The best order of 8 unequal line charges in a linear harmonic trap

8 classical particles move on the x axis: 2 of kind A (charge q = 2, trap energy 0.5x²), 3 of kind B (charge q = 2, trap energy 1.5x²), 1 of kind C (charge q = 3, trap energy x²) and 2 of kind D (charge q = 3, trap energy 1.5x²). A pair at distance r adds −qq′ ln r. Find the order in the ground state, and enclose its energy E₀.

Bounds, including the cost of other orders, are rounded outwards (lower ones down, upper ones up), and the closest rival's energy down and its slack up. Percentages come from the printed bounds.

Clusters first. Write each trap energy as kx²/2. The k total 19, so Lagrange's identity bounds the trap energy below by Σ_pairs kk′r²/38, and each pair can be minimized alone.
pair | number | energy | best r | minimum
AA | 1 | (1/38)r² − 4 ln r | 8.718 | −6.6615
AB | 6 | (3/38)r² − 4 ln r | 5.033 | −4.4642
AC | 2 | (1/19)r² − 6 ln r | 7.55 | −9.1292
AD | 4 | (3/38)r² − 6 ln r | 6.164 | −7.9128
BB | 3 | (9/38)r² − 4 ln r | 2.906 | −2.2670
BC | 3 | (3/19)r² − 6 ln r | 4.359 | −5.8333
BD | 6 | (9/38)r² − 6 ln r | 3.559 | −4.6169
CD | 2 | (3/19)r² − 9 ln r | 5.339 | −10.5746
DD | 1 | (9/38)r² − 9 ln r | 4.359 | −8.7500
So E₀ ≥ −165.26. The sum of a triple's three such pair energies has the minimum (certified as below) ABA −15.533 (×3), ACA −23.873 (×1), ADA −22.088 (×2), ABB −10.620 (×6), ABC −19.249 (×6), ABD −16.591 (×12), ADC −26.804 (×4), ADD −23.281 (×2), BBB −5.415 (×1), BBC −12.912 (×3), BBD −10.115 (×6), CBD −20.220 (×6), DBD −16.738 (×3), CDD −27.600 (×1). Each pair lies in 6 triples, and dividing the total by 6 gives E₀ ≥ −158.46. The 70 clusters of 4, divided by 15, give −151.67. The 56 clusters of 5, divided by 20, give −146.19.

In a fixed order each pair energy is convex in x′ − x, so it lies above its tangent at trial positions, a constant force qq′/r. The particles then decouple. With G the net force on one from the others, minimizing kx²/2 − Gx gives E ≥ E_trial − Σ (kx − G)²/(2k) for that whole order. Take ACDBBBDA at −6.4, −4, −1.9, −0.5, 0.5, 1.5, 3.1, 6. For each later particle, a row gives the distance, the pair energy and the force on that particle.
A₁ | 2.4, −5.253, 2.5 | 4.5, −9.024, 1.333 | 5.9, −7.1, 0.678 | 6.9, −7.726, 0.58 | 7.9, −8.267, 0.506 | 9.5, −13.508, 0.632 | 12.4, −10.071, 0.323
C₂ | 2.1, −6.677, 4.286 | 3.5, −7.517, 1.714 | 4.5, −9.024, 1.333 | 5.5, −10.228, 1.091 | 7.1, −17.641, 1.268 | 10, −13.816, 0.6
D₃ | 1.4, −2.019, 4.286 | 2.4, −5.253, 2.5 | 3.4, −7.343, 1.765 | 5, −14.485, 1.8 | 7.9, −12.401, 0.759
B₄ | 1, 0, 4 | 2, −2.773, 2 | 3.6, −7.686, 1.667 | 6.5, −7.487, 0.615
B₅ | 1, 0, 4 | 2.6, −5.733, 2.308 | 5.5, −6.819, 0.727
B₆ | 1.6, −2.82, 3.75 | 4.5, −6.016, 0.889
D₇ | 2.9, −6.388, 2.069
particle | G | kx | slack
A₁ | −6.552 | −6.4 | 0.0116
C₂ | −7.792 | −8 | 0.0108
D₃ | −5.491 | −5.7 | 0.00728
B₄ | −1.604 | −1.5 | 0.00180
B₅ | 1.378 | 1.5 | 0.00248
B₆ | 4.723 | 4.5 | 0.00829
D₇ | 9.356 | 9.3 | 0.000523
A₈ | 5.982 | 6 | 0.000162
The rows' pair energies sum to −60.949 − 64.903 − 41.501 − 17.946 − 12.552 − 8.836 − 6.388, and the trap adds 78.435. The minimum for ACDBBBDA is therefore in [−134.683, −134.639].

trial for ACDBBBDA | lower | upper | gap/(Σ_pairs qq′)
equal spacing 1.8 from −6.5, matched to the equilibrium | −151 | −120 | 20%
equilibrium rounded to 0.1 | −134.683 | −134.639 | 0.028%
equilibrium rounded to 0.01 | −134.6540 | −134.6526 | 0.00089%
equilibrium rounded to 0.001 | −134.6530165 | −134.6530070 | 6.1×10⁻⁶%
Here Σ_pairs qq′ = 157. Measured from the final upper bound, the cluster bounds leave 19%, 15%, 11% and 7.3%.

The closest rival, ACBBBDDA, taken at −6.3, −3.8, −1.8, −0.7, 0.3, 1.6, 3.3, 6.1, has the unbalanced forces −0.016, 0.061, 0.3, −0.311, −0.231, −0.013, −0.18, 0.089, so it can't go below its energy less its slack, −134.081 − 0.051 = −134.132. Certifying all 840 orders (up to reflection) at their equilibria, in interval arithmetic, took 1.4 s. The table has the lowest 14 and the highest two.
rank | order | spacings | E, at least
1 | ACDBBBDA | 2.48, 2.09, 1.37, 1.00, 1.02, 1.59, 2.88 | −134.6530099
2 | ACBBBDDA | 2.51, 2.01, 1.05, 1.00, 1.31, 1.69, 2.85 | −134.097
3 | AADBBBDC | 1.91, 2.25, 1.46, 1.01, 1.01, 1.48, 2.39 | −133.900
4 | ACBDBBDA | 2.50, 2.00, 1.20, 1.21, 1.02, 1.59, 2.88 | −132.90
5 | ACBBDBDA | 2.51, 2.01, 1.05, 1.20, 1.18, 1.58, 2.87 | −132.74
6 | AABDBBDC | 1.93, 2.20, 1.20, 1.25, 1.02, 1.48, 2.39 | −131.35
7 | AABBBDDC | 1.95, 2.21, 1.08, 1.00, 1.26, 1.61, 2.37 | −131.24
8 | AADBBDBC | 1.91, 2.25, 1.46, 1.02, 1.26, 1.19, 2.36 | −131.08
9 | ABDBBDCA | 2.92, 1.19, 1.31, 1.01, 1.38, 2.09, 2.47 | −130.95
10 | AABBDBDC | 1.94, 2.21, 1.07, 1.17, 1.20, 1.48, 2.38 | −130.55
11 | ADBBBDAC | 2.89, 1.59, 1.02, 1.00, 1.37, 1.90, 1.66 | −130.49
12 | AADDBBBC | 1.89, 2.24, 1.61, 1.24, 0.99, 1.07, 2.39 | −130.45
13 | AADBDBBC | 1.90, 2.25, 1.47, 1.20, 1.16, 1.07, 2.38 | −130.02
14 | ADDBBBAC | 2.85, 1.69, 1.31, 1.00, 1.05, 1.80, 1.70 | −130.00
839 | BBCAADDB | 1.02, 0.94, 1.17, 1.04, 1.17, 1.43, 1.10 | −81.51
840 | BBDAACDB | 1.06, 1.03, 1.12, 1.04, 1.22, 1.32, 1.07 | −81.08
The first equilibrium's energy is at most −134.6530098. So −134.6530099 ≤ E₀ ≤ −134.6530098, and the ground state is ACDBBBDA. Any inequivalent order costs at least 0.55 more, about 0.35% of Σ_pairs qq′.